Casimir inequalities for a spin-(1, ½, ½) Heisenberg strip with three sites, four squares and eight hexagons per cell

Each cell n ∈ ℤ has spins aₙ, bₙ and cₙ of lengths 1, ½ and ½ (ħ = 1), and

H = Σₙ [aₙ·bₙ + aₙ·cₙ + aₙ·aₙ₊₁ + bₙ·bₙ₊₁ + bₙ·cₙ₊₁ + cₙ·aₙ₊₂].

Bound the ground-state energy per cell, e, in exact rationals by adding angular momenta.

Bounds and percentage ranges are rounded outwards (lower ends down, upper ends up). The gap and percentages come from the printed bounds.

Averaged over n, let x = ⟨aₙ·bₙ⟩, y = ⟨aₙ·cₙ⟩, z = ⟨aₙ·aₙ₊₁⟩, u = ⟨bₙ·bₙ₊₁⟩, v = ⟨bₙ·cₙ₊₁⟩ and w = ⟨cₙ·aₙ₊₂⟩, so that e = x + y + z + u + v + w. A block here is two groups of spins, with one coupling inside each and one between them. The pairs in a group of total length A add up to [A(A + 1) − Σs(s + 1)]/2, and groups of lengths A ≥ B have a scalar product in [−B(A + 1), AB]. A block's lowest level is a linear inequality on the means, and a linear program combines these.

Single bonds give x ≥ −1, y ≥ −1, z ≥ −2, u ≥ −3/4, v ≥ −3/4 and w ≥ −1, so e ≥ −1 − 1 − 2 − 3/4 − 3/4 − 1 = −13/2 = −6.5.

Blocks of three spins:
- b₂·(b₁ + a₂) ≥ −½×(3/2 + 1), so x + u ≥ −5/4 (the last optimum had −7/4).
- c₂·(b₁ + a₂) ≥ −½×(3/2 + 1), so y + v ≥ −5/4 (was −7/4).
- c₁·(a₁ + a₃) ≥ −½×(2 + 1), so y + w ≥ −3/2 (was −2).
- a₂·(a₁ + a₃) ≥ −1×(2 + 1), so z ≥ −3/2 (was −2).
- c₂·(b₁ + a₄) ≥ −½×(3/2 + 1), so v + w ≥ −5/4 (was −7/4).
Then e = (x + u) + (1/2)(y + v) + (1/2)(y + w) + z + (1/2)(v + w) ≥ −5/4 − 5/8 − 3/4 − 3/2 − 5/8 = −19/4 = −4.75. An optimal point is x = −3/4, y = −3/4, z = −3/2, u = −1/2, v = −1/2, w = −3/4.

Blocks of four spins:
- a₂·(a₁ + b₂ + a₃) ≥ −1×(5/2 + 1), so x + 2z ≥ −7/2 (was −15/4).
- b₂·(b₁ + a₂ + b₃) ≥ −½×(2 + 1), so x + 2u ≥ −3/2 (was −7/4).
- c₂·(b₁ + a₂ + a₄) ≥ −½×(5/2 + 1), so y + v + w ≥ −7/4 (was −2).
Then e = (1/2)(x + 2z) + (1/2)(x + 2u) + (y + v + w) ≥ −7/4 − 3/4 − 7/4 = −17/4 = −4.25. An optimal point is x = −5/6, y = −5/6, z = −4/3, u = −1/3, v = −1/3, w = −7/12.

Blocks of five spins:
- a₂·(a₁ + b₂ + c₂ + a₃) ≥ −1×(3 + 1), so x + y + 2z ≥ −4 (was −13/3).
- a₃·(c₁ + a₂ + b₃ + a₄) ≥ −1×(3 + 1), so x + 2z + w ≥ −4 (was −49/12).
- b₂·(b₁ + a₂ + b₃ + c₃) ≥ −½×(5/2 + 1), so x + 2u + v ≥ −7/4 (was −11/6).
Then e = (1/4)(x + y + 2z) + (1/4)(x + 2z + w) + (1/4)(x + 2u) + (1/4)(x + 2u + v) + (3/4)(y + v + w) ≥ −1 − 1 − 3/8 − 7/16 − 21/16 = −33/8 = −4.125. An optimal point is x = −3/4, y = −3/4, z = −5/4, u = −3/8, v = −1/4, w = −3/4.

Blocks of six spins:
- a₃·(c₁ + a₂ + b₃ + c₃ + a₄) ≥ −1×(7/2 + 1), so x + y + 2z + w ≥ −9/2 (was −19/4).
Then e = (1/2)(x + y + 2z + w) + (1/2)(x + 2u + v) + (1/2)(y + v + w) ≥ −9/4 − 7/8 − 7/8 = −4. An optimal point is x = −1/2, y = −1/2, z = −3/2, u = −1/4, v = −3/4, w = −1/2.

All two-group blocks of up to six among nine consecutive spins (ordered a₁, b₁, c₁, a₂, …), with 24 unknowns, stay at −4.

From above, take products of blocks in which two groups at full length are coupled to their least total spin. The projection theorem gives the moments, and a bond between blocks has their product. Periods of 1, 2 and 3 cells were searched.
- Single spins, repeated every two cells: point a₁, b₂, c₂ up and b₁, c₁, a₂ down. Then x = −1/2, y = −1/2, z = −1, u = −1/4, v = −1/4 and w = −1/2, so e ≤ −3.
- Pairs: nothing lower was found.
- Up to four spins: nothing lower was found.

Numerically, locally translation-invariant density matrices on 9 spins certify e ≥ −3.885 (0.8 s for the best cluster tried), and a matrix-product state of bond dimension 32 certifies e ≤ −3.704 (2 s). The gap between the rational bounds −4 and −3 is 1.00, about 27% of |e| ≈ 3.704. By the numerical bounds, the rational lower bound's own error is 11 to 30% of that gap.

The matrix-product state has x = −0.630, y = −0.640, z = −1.172, u = −0.324, v = −0.332 and w = −0.606 (uncertified). Its excess over −4, which includes its own error, is the sum of each inequality's slack times its multiplier:

inequality | slack | multiplier | product
x + y + 2z + w ≥ −9/2 | 0.280 | 1/2 | 0.140
x + 2u + v ≥ −7/4 | 0.140 | 1/2 | 0.070
y + v + w ≥ −7/4 | 0.172 | 1/2 | 0.086

These products, from the rounded means, add up to 0.296.

With coupling J on the w bonds, e = x + y + z + u + v + Jw. The inequalities above give:

J | optimal x, y, z, u, v, w | e ≥
0 to 1 | −1/2, −1/2, −3/2, −1/4, −3/4, −1/2 | −7/2 − (1/2)J
1 to 4 | −1/2, −1/2, −5/4, −1/2, −1/4, −1 | −3 − J